Be³⁺ at 0.3 bohr from a hard wall, in an electric field of 50: bounding the mean inverse radius from both sides by a moment bootstrap

An electron moves at distance r from a nucleus of charge 4 fixed at the origin. An electric field of 50 is parallel to z. A hard wall confines it to z ≥ −0.3. E is the ground-state energy. In atomic units
  H = −∇²/2 + V, with V = 50z − 4/r.
Take it as known from a trial state that E ≤ −2.6604. The trial state's other means are not bounds, however. The task is to bound the mean inverse radius in the exact state, without a basis set.

The configurations are |z| ≤ r with z ≥ −0.3. The lowest state is unique and has no nodes, so it is a function of r and z. With Δ = ∇²,
  |∇r|² = 1, |∇z|² = 1, ∇r·∇z = z/r, Δr = 2/r, Δz = 0.
The quantity to bound is the mean of O = 1/r. In the trial state, which comes from a large variational calculation, this mean is about 5.25 (computed).

Let ψ be the lowest state, ⟨X⟩ the mean of X with weight |ψ|², and g = ∇ ln ψ. For any function f, ⟨f(H − E)⟩ = 0, which after integrating by parts reads
  ⟨f|g|²/2 + f(V − E) − Δf/4⟩ = 0.
For any vector field Y, integrating by parts gives
  ⟨Y·g + div Y/2⟩ = 0,
where div(h∇v) = ∇h·∇v + hΔv. Here Y and ∇f must stay bounded near the charges, have no jumps, and grow at most like a power, so that no boundary term is left. The bootstrap keeps a few of these identities, forgets that they come from a wave function, and allows any probability distribution of the configuration and of g that satisfies them. The bound is the most extreme mean of any allowed distribution. An identity that this distribution already satisfies can't improve it alone. One that it violates may not either, if other distributions tie with it. To prove a bound, add the identities with multipliers, so that f and Y become sums. Completing the square in g gives
  ⟨f(V − E) − Δf/4 + div Y/2 − |Y|²/(2f)⟩ ≤ 0, provided that f ≥ 0.
As f ≥ 0, this stays true with E raised to −2.6604. Call the function in these brackets U. Then if O + U ≥ C everywhere, ⟨O⟩ ≥ C, and if O − U ≤ C everywhere, ⟨O⟩ ≤ C. “Proved” means that this was verified rigorously for all configurations by Bernstein subdivision. Proved bounds are rounded outwards. Limits are for ε → 0⁺, and a vanishing probability can still add to a mean that is large there. The distributions are rounded, so they meet even the kept identities only to within about 3% of their terms.

Each round scans a list of 26 simple identities for single additions, taking each f with its matching Y. It also looks for groups, by adding all the identities up to some degree and, if they gain, dropping the least useful in turn. It sets aside additions that gain too little, are numerically doubtful, or would bring more than 6 new identities or 14 in all. Of the rest it keeps the one with the largest estimate of ln(old gap/new gap)/(n + 1), even if another has a better bound. Here n is the number of identities added, and the gap is to the trial state's mean of O. Any other additions shown are picked afterwards, and only if their bounds are worse and don't nearly tie.

First the lower bound. Start with (1) and (2):
  (1) f = 1: ⟨|g|²⟩/2 + 50⟨z⟩ − 4⟨1/r⟩ − E = 0.
  (2) Y = ∇r: ⟨∇r·g⟩ + ⟨1/r⟩ = 0.
These alone give nothing beyond the range of O itself (computed).

Round 1. Some of the candidate identities:
  (3) f = r: ⟨r|g|²⟩/2 − ⟨1/r⟩/2 − 4 + 50⟨rz⟩ − E⟨r⟩ = 0.
  (4) Y = r∇r: ⟨r∇r·g⟩ + 3/2 = 0.
  (5) Y = r∇z: ⟨r∇z·g⟩ + ⟨z/r⟩/2 = 0.
  (6) f = rz: ⟨rz|g|²⟩/2 − ⟨z/r⟩ − 4⟨z⟩ + 50⟨rz²⟩ − E⟨rz⟩ = 0.
  (7) Y = rz∇z: ⟨rz∇z·g⟩ + ⟨r⟩/2 + ⟨z²/r⟩/2 = 0.
  (8) f = z²: ⟨z²|g|²⟩/2 − 1/2 − 4⟨z²/r⟩ + 50⟨z³⟩ − E⟨z²⟩ = 0.
  (9) Y = z²∇r: ⟨z²∇r·g⟩ + 2⟨z²/r⟩ = 0.
  (10) Y = ∇z: ⟨∇z·g⟩ = 0.
  (11) f = z: ⟨z|g|²⟩/2 + 50⟨z²⟩ − 4⟨z/r⟩ − E⟨z⟩ = 0.
  (12) Y = z∇r: ⟨z∇r·g⟩ + 3⟨z/r⟩/2 = 0.
  (13) Y = rz∇r: ⟨rz∇r·g⟩ + 2⟨z⟩ = 0.
Adding identities to those kept so far would give (computed):
  (8) and (9): no gain (meaning under about 1% of what is left to gain)
  (10): no gain
  (11) and (12): no gain
  (3), (4), (5), (6), (7) and (13): ⟨O⟩ ≥ 1.6
  (6) and (13): no gain
Keep (3), (4), (5), (6), (7) and (13). Leaving one of them out would give, for example (computed):
  (3), (4), (5), (6) and (7) alone: ⟨O⟩ ≥ 1.2
  (3), (4), (5), (6) and (13) alone: no gain
With f = 0.02 + 0.72r + 2rz and Y = (−0.4 + 2r + 5rz)∇r + (2.28r + 10rz)∇z, ⟨O⟩ ≥ 1.5 is proved.
One more round was tried, but did not end in a better proved bound.

Now the upper bound. Start with (1) and (2).
With f = 0.15 and Y = 1.6∇r, ⟨O⟩ ≤ 10.4 is proved.

Round 1. Adding identities to those kept so far would give (computed):
  (3) and (4): no gain
  (10): no gain
  (10), (11) and (12): ⟨O⟩ ≤ 7.6
Keep (10), (11) and (12). Leaving one of them out would give, for example (computed):
  (10) and (11) alone: no gain
  (11) and (12) alone: ⟨O⟩ ≤ 9.2
With f = 0.234 + 0.15z and Y = (1.94 + 2z)∇r + 0.3∇z, ⟨O⟩ ≤ 7.7 is proved.
One more round was tried, but did not end in a better proved bound.

Together, 1.5 ≤ ⟨O⟩ ≤ 7.7.